Casimir bounds for spins 2 on a polyhedron of 2 triangles, 6 quadrilaterals, 2 pentagons and 1 hexagon

All 14 sites have spin s = 2. H = Σ J Sᵢ·Sⱼ over 23 bonds:
J = 4 on 1–2, 2–3, 2–14, 3–9, 4–5, 6–7, 7–8, 7–11, 8–9, 10–11, 10–14, 12–13
J = 1 on 1–4, 1–13, 3–4, 3–14, 5–6, 5–8, 6–12, 8–11, 9–10, 11–12, 13–14
Bound E₀, the lowest of its 6.1×10⁹ energies, by splitting H into solvable pieces.

Bounds are rounded outwards (lower ones down, upper ones up). Gaps, the slack and its shares come from the printed numbers.

If H is a sum of pieces, E₀ is at least the sum of their lowest eigenvalues. S(A) sums the spins on the sites A, so S(A)² = Σ s(s+1) + 2Σ Sᵢ·Sⱼ. Two such spins of sizes a and b, coupled to c (written a ⊗ b → c), have S(A)·S(B) = [c(c+1) − a(a+1) − b(b+1)]/2. Images are under the 4 symmetries generated by (1 6)(2 7)(3 8)(4 5)(11 14)(12 13) and (1 6)(2 7)(3 11)(4 12)(5 13)(8 14)(9 10).

Minimizing each bond, E₀ ≥ −12×4×2×(2 + 1) − 11×2×(2 + 1) = −354. That would need S₃·S(2,4,9,14) = −4×6 = −24, below its minimum −18.

A star is a site with some of its neighbours. A linear program shares the couplings among stars:
  4 S₂·S(1,3,14) ≥ −4×2×(6 + 1) = −56; likewise S₇·S(6,8,11)
  0.5 S₉·S(3,8,10) ≥ −0.5×2×(6 + 1) = −7; likewise S₁₀·S(9,11,14)
  0.5 S₃·S(9,14) ≥ −0.5×2×(4 + 1) = −5; likewise S₈·S(9,11), S₁₁·S(8,10) and S₁₄·S(3,10)
  S₄·S(1,5) ≥ −2×(4 + 1) = −10; likewise S₅·S(4,6), S₁₂·S(6,13) and S₁₃·S(1,12)
  S₄·S(3,5) ≥ −2×(4 + 1) = −10; likewise S₅·S(4,8), S₁₂·S(11,13) and S₁₃·S(12,14)
  3 S₉·S(3,8) ≥ −3×2×(4 + 1) = −30; likewise S₁₀·S(11,14)
Pairs in several pieces get their full J: 3 + 2×0.5 = 4 on 3–9; 2×0.5 = 1 on 3–14, 9–10; 4×1 = 4 on 4–5 (and pairs equivalent by symmetry). So E₀ ≥ −2×56 − 2×7 − 4×5 − 4×10 − 4×10 − 2×30 = −286. No weights do better: ⟨Sᵢ·Sⱼ⟩ = −6 on 1–2, 4–5, 6–7, 12–13; −4 on 1–4, 1–13, 2–3, 2–14, 3–4, 5–6, 5–8, 6–12, 7–8, 7–11, 9–10, 11–12, 13–14; −5 on 3–9, 3–14, 8–9, 8–11, 10–11, 10–14 obeys all such inequalities at this energy. But it makes S(2,3,14)² = 18 + 2×(−2×4 − 5) = −8, below its minimum 0.

Adding triangles:
  3 S₂·S(1,3,14) ≥ −3×2×(6 + 1) = −42; likewise S₇·S(6,8,11)
  0.5 S₉·S(3,8,10) ≥ −0.5×2×(6 + 1) = −7; likewise S₁₀·S(9,11,14)
  0.5 S(2,3,14)² ≥ 0; likewise S(7,8,11)²
  S₄·S(1,5) ≥ −2×(4 + 1) = −10; likewise S₅·S(4,6), S₁₂·S(6,13) and S₁₃·S(1,12)
  S₄·S(3,5) ≥ −2×(4 + 1) = −10; likewise S₅·S(4,8), S₁₂·S(11,13) and S₁₃·S(12,14)
  3.5 S₉·S(3,8) ≥ −3.5×2×(4 + 1) = −35; likewise S₁₀·S(11,14)
  S₁·S₂ ≥ −2×(2 + 1) = −6; likewise S₆·S₇
Pairs in several pieces get their full J: 3 + 1 = 4 on 1–2, 2–3; 3.5 + 0.5 = 4 on 3–9; 4×1 = 4 on 4–5; 2×0.5 = 1 on 9–10 (and pairs equivalent by symmetry). Subtract the squares' s(s+1) terms, 3×6 = 18. So E₀ ≥ −2×42 − 2×7 − 4×10 − 4×10 − 2×35 − 2×6 − 18 = −278. Bicliques such as S(1,3)·S(2,4) gain nothing.

S(A)², S(B)² and S(A)·S(B) commute, so mixed pieces are solvable too, bonded or not:
  4 S₂·S(1,3,14) + 0.67 S(1,3,14)² is least at 2 ⊗ 5 → 3: 4×(−12) + 0.67×30 = −27.9 [2 images]
  0.25 S(3,8)·S(4,5) + 0.63 S(4,5)² is least at 4 ⊗ 0 → 4: 0.25×0 + 0.63×0 = 0 [2 images]
  −0.25 S(3,9)·S(4,5) + 0.045 S(3,9)² + 0.185 S(4,5)² is least at 0 ⊗ 0 → 0: −0.25×0 + 0.045×0 + 0.185×0 = 0 [4 images]
  0.5 S₉·S(3,8,10) + 0.085 S(3,8,10)² is least at 2 ⊗ 5 → 3: 0.5×(−12) + 0.085×30 = −3.45 [2 images]
  S₃·S(4,9) + 0.25 S(4,9)² is least at 2 ⊗ 4 → 2: (−10) + 0.25×20 = −5 [4 images]
  −0.17 S₃·S(10,14) + 0.17 S(10,14)² is least at 2 ⊗ 1 → 3: −0.17×2 + 0.17×2 = 0 [4 images]
  S₄·S(1,5) ≥ −2×(4 + 1) = −10; likewise S₅·S(4,6), S₁₂·S(6,13) and S₁₃·S(1,12)
  2.07 S₉·S(3,8) − 0.085 S(3,8)² is least at 2 ⊗ 4 → 2: 2.07×(−10) − 0.085×20 = −22.4 [2 images]
  −1.34 S₁·S₃ ≥ −1.34×2×2 = −5.36; likewise S₁·S₁₄, S₆·S₈ and S₆·S₁₁
Pairs in several pieces get their full J: 1.34 − 1.34 = 0 on 1–3; 1 + 0.25 − 0.25 = 1 on 3–4; 0.25 − 0.25 = 0 on 3–5; 0.17 − 0.17 = 0 on 3–8, 3–10; 2.07 + 1 + 0.5 + 0.34 + 0.09 = 4 on 3–9; 1.34 − 2×0.17 = 1 on 3–14; 1.26 + 2×1 + 2×0.37 = 4 on 4–5; 0.5 − 2×0.25 = 0 on 4–9; 2×0.5 = 1 on 9–10 (and pairs equivalent by symmetry). Subtract the squares' s(s+1) terms, 11.91×6 = 71.46. So E₀ ≥ −2×27.9 − 2×3.45 − 4×5 − 4×10 − 2×22.4 − 4×5.36 − 71.46 = −260.4.

Any state's mean energy bounds E₀ from above. A collinear state with 2, 4, 7, 9, 10, 12 down frustrates 1–13, 3–14, 5–6, 5–8, 8–11, 9–10, 13–14 and gives −12×16 − 4×4 + 7×4 = −180. In a coupled state Sᵢ acts as gᵢS(A) (projection theorem), with g = 1 at first. Joining A to B adds the energy K times the product S(A)·S(B), where K = Σ J gᵢgⱼ over the bonds between them:
  Align S(3,8) to 4: g = 1/2.
  Align S(11,14) to 4: g = 1/2.
  S₁₀ with S(11,14), 2 ⊗ 4 → 2: product (6 − 6 − 20)/2 = −10, K = 2×4×(1/2) = 4, energy −40; g scales by (6 − 10)/6 = −2/3 and 5/3.
  S₄ with S₅, 2 ⊗ 2 → 1: product (2 − 6 − 6)/2 = −5, K = 4, energy −20; g scales by 1/2 and 1/2.
  S₆ with S(10,11,14), 2 ⊗ 2 → 4: product (20 − 6 − 6)/2 = 4, K = 0, energy 0; g scales by 1/2 and 1/2.
  S(3,8) with S₉, 4 ⊗ 2 → 2: product (6 − 20 − 6)/2 = −10, K = 2×4×(1/2) = 4, energy −40; g scales by (20 − 10)/6 = 5/3 and −2/3.
  S(3,8,9) with S(6,10,11,14), 2 ⊗ 4 → 6: product (42 − 6 − 20)/2 = 8, K = 2×1×(5/12)×(5/6) + 1×(−2/3)×(−1/3) = 11/12, energy 22/3; g scales by (6 + 8)/42 = 1/3 and 2/3.
  S(3,6,8,9,10,11,14) with S₇, 6 ⊗ 2 → 4: product (20 − 42 − 6)/2 = −14, K = 4×(1/3) + 2×4×(5/18) = 32/9, energy −448/9; g scales by (42 − 14)/20 = 7/5 and −2/5.
  S₁₂ with S₁₃, 2 ⊗ 2 → 1: product (2 − 6 − 6)/2 = −5, K = 4, energy −20; g scales by 1/2 and 1/2.
  S₂ with S(12,13), 2 ⊗ 1 → 3: product (12 − 6 − 2)/2 = 2, K = 0, energy 0; g scales by (6 + 2)/12 = 2/3 and 1/3.
  S₁ with S(3,6…11,14), 2 ⊗ 4 → 6: product (42 − 6 − 20)/2 = 8, K = 0, energy 0; g scales by (6 + 8)/42 = 1/3 and 2/3.
  S(1,3,6…11,14) with S(2,12,13), 6 ⊗ 3 → 3: product (12 − 42 − 12)/2 = −21, K = 4×(1/3)×(2/3) + 1×(1/6)×(1/3) + 2×4×(7/27)×(2/3) + 1×(1/6)×(14/45) + 2×1×(1/6)×(7/27) = 1997/810, energy −13979/270; g scales by (42 − 21)/12 = 7/4 and −3/4.
  S(1,2,3,6…14) with S(4,5), 3 ⊗ 1 → 2: product (6 − 12 − 2)/2 = −4, K = 1×(1/2)×(7/12) + 2×1×(49/108)×(1/2) + 1×(1/2)×(49/90) = 1099/1080, energy −1099/270.
So E₀ ≤ −2×40 − 2×20 + 22/3 − 448/9 − 13979/270 − 1099/270 = −9823/45, with S = 2.

method | certified E₀ | relative gap to −233.30
23 bonds | ≥ −354.00 | 52%
+ 84 stars | ≥ −286.00 | 23%
+ 2 triangles | ≥ −278.00 | 19%
+ 6 bicliques | ≥ −278.00 | 19%
28 pieces as above | ≥ −260.40 | 12%
best mixed pieces found on pairs, ≤ 6 connected sites, stars or bicliques (0.4 s) | ≥ −253.33 | 8.6%
SDP, ⟨O†O⟩ ≥ 0 for O linear in the spins (29 moments, <0.1 s) | ≥ −289.97 | 24%
SDP, O quadratic (1137 moments, 2 s) | ≥ −236.70 | 1.5%
collinear | ≤ −180.00 | 23%
coupled | ≤ −218.28 | 6.4%
matrix-product state (80 multiplets kept, S = 2, 5 s) | ≤ −233.30 | 0

Uncertified ⟨Sᵢ·Sⱼ⟩, averaged over images, in the matrix-product state (coupled state in brackets): −4.63 (−4.67) on 1–2, −3.04 (−1.13) on 1–4, −4.23 (−3.76) on 2–3, −1.72 (−0.91) on 3–4, −4.69 (−5.00) on 3–9, 2.95 (2.78) on 3–14, −5.31 (−5.00) on 4–5, 2.07 (1.78) on 9–10. The last split's slack, −233.3 + 260.4 = 27.1, divides among its pieces by how far their means in that state (from unrounded correlations) exceed their minima:
piece | mean | minimum | share with images
S₃·S(4,9) + 0.25 S(4,9)² | −3.18 | −5 | 27%
S₄·S(1,5) | −8.34 | −10 | 25%
−1.34 S₁·S₃ | −4.47 | −5.36 | 13%
2.07 S₉·S(3,8) − 0.085 S(3,8)² | −20.93 | −22.4 | 11%
0.5 S₉·S(3,8,10) + 0.085 S(3,8,10)² | −2.4 | −3.45 | 8%
−0.25 S(3,9)·S(4,5) + 0.045 S(3,9)² + 0.185 S(4,5)² | 0.41 | 0 | 6%
−0.17 S₃·S(10,14) + 0.17 S(10,14)² | 0.33 | 0 | 5%
4 S₂·S(1,3,14) + 0.67 S(1,3,14)² | −27.46 | −27.9 | 3%
0.25 S(3,8)·S(4,5) + 0.63 S(4,5)² | 0.34 | 0 | 3%
Rounding makes the shares total 101%.